Sums of squares for the chain of Heisenberg dimers with Ising links in a field

Each cell n ∈ ℤ has two spins ½, with Pauli matrices (Xₙ, Yₙ, Zₙ) and (X′ₙ, Y′ₙ, Z′ₙ), and

H = Σₙ [XₙX′ₙ + YₙY′ₙ + ZₙZ′ₙ + 0.5 X′ₙXₙ₊₁ − 1.5 (Zₙ + Z′ₙ)].

Bound the ground-state energy per cell, e, by writing H as a constant plus squares.

Bounds are rounded outwards (lower ones down, upper ones up), but values after ≈ are rounded to the nearest. Gaps come from the printed numbers.

Term by term, e ≥ −6.5. Anticommuting terms do better: (X₁X′₁ − 1.5Z₁)² = 3.25 and (Y₁Y′₁ + 0.5X′₁X₂ − 1.5Z′₁)² = 3.5, which leaves Z₁Z′₁, so e ≥ −√3.25 − √3.5 − 1 ≥ −4.674.

A square A†A has a nonnegative mean, and a Pauli string's lies in [−1, 1]. Write ≃ for equality once summed over translates.
A = 6 − 9Z′₁ + 4iY₁X′₁ + 6Z₁Z′₁ + 3X′₁X₂ has A†A = 178 − 108Z₁ − 108Z′₁ + 72Y₁Y′₁ + 72Z₁Z′₁ + 36X′₁X₂.
The summand of H is then ≃ (1/72) A†A − 89/36 + X₁X′₁, so e ≥ −89/36 − 1 = −125/36 ≈ −3.4722.

A better choice:
B = 9 − Z₂ + 4X′₁X₂ + 8Y₂Y′₂ has B†B = 162 − 18Z₂ + 72X′₁X₂ + 144Y₂Y′₂ ≃ 162 − 18Z₁ + 144Y₁Y′₁ + 72X′₁X₂.
C = 10 − Z′₁ + 9Y₁Y′₁ + 5X′₁X₂ has C†C = 207 − 20Z′₁ + 180Y₁Y′₁ + 100X′₁X₂.
D = 10 − 6Z₁ − 6Z′₁ + 6X₁X′₁ + 2Y₁Y′₁ + 3Z₁Z′₁ has D†D = 221 − 156Z₁ − 156Z′₁ + 108X₁X′₁ + 4Y₁Y′₁ + 108Z₁Z′₁.
The summand of H is then ≃ 0.00309 B†B + 0.00278 C†C + 0.00926 D†D − 3.1225 + 0.00018 Z₁ + 0.00016 Z′₁ − 0.00008 X₁X′₁ + 0.0176 Y₁Y′₁ − 0.00008 Z₁Z′₁ − 0.00048 X′₁X₂, so e ≥ −3.14108, after subtracting the sizes of the leftover strings.

Matrix-product states of bond dimension χ give e ≤ −3.0493 (χ = 2) and −3.0525 (χ = 4 to 32). From its unrounded means, the best has ⟨B†B⟩ = 10.23, ⟨C†C⟩ = 15.2 and ⟨D†D⟩ = 1.335. With their weights these contribute 0.0316 + 0.0423 + 0.0124 = 0.0863 to its excess of about 0.0886 over −3.14108, and the leftover strings the rest. The best product state found has −2.4000, which puts the correlation energy at about 0.6525. Gaps to −3.0525 below are fractions of that.

A semidefinite program finds the best squares built from all strings, of limited length, in a window of sites (ordered 1, 1′, 2, …), with leftover terms of H bounded by their size:

most factors | most sites spanned | window | strings | e ≥ | gap | time
1 | 1 | 4 | 13 | −3.573 | 80% | 0.02 s
1 | 1 | 12 | 37 | −3.571 | 79% | 0.03 s
2 | 2 | 4 | 40 | −3.097 | 6.8% | 0.03 s
2 | 2 | 10 | 112 | −3.0585 | 0.92% | 0.2 s
2 | 3 | 6 | 100 | −3.065 | 1.9% | 0.2 s
3 | 3 | 4 | 112 | −3.097 | 6.8% | 0.09 s
3 | 3 | 6 | 208 | −3.065 | 1.9% | 0.9 s
2 | 3 | 10 | 184 | −3.0553 | 0.43% | 1 s
3 | 4 | 6 | 397 | −3.065 | 1.9% | 4 s

So −3.0553 ≤ e ≤ −3.0525. The lower bound comes from the row (2, 3, 10), by a separate certificate that is not printed. The row (2, 2, 10) falls from −3.0585 to −3.074 when the squares may not use X′ₙ anywhere, −3.074 without Xₙ, −3.0595 without XₙZ′ₙ, −3.0595 without ZₙX′ₙ, −3.0592 without YₙZ′ₙ, −3.0592 without ZₙY′ₙ, −3.0587 without Yₙ and −3.0587 without Y′ₙ. Other strings, which it uses no more than these, were not tested.

uncertified mean | best row's optimum | trial state
XₙX′ₙ | −0.975 | −0.980
YₙY′ₙ | −0.931 | −0.942
ZₙZ′ₙ | −0.906 | −0.922
X′ₙXₙ₊₁ | −0.241 | −0.216
Zₙ | 0.041 | 0.034
Z′ₙ | 0.041 | 0.034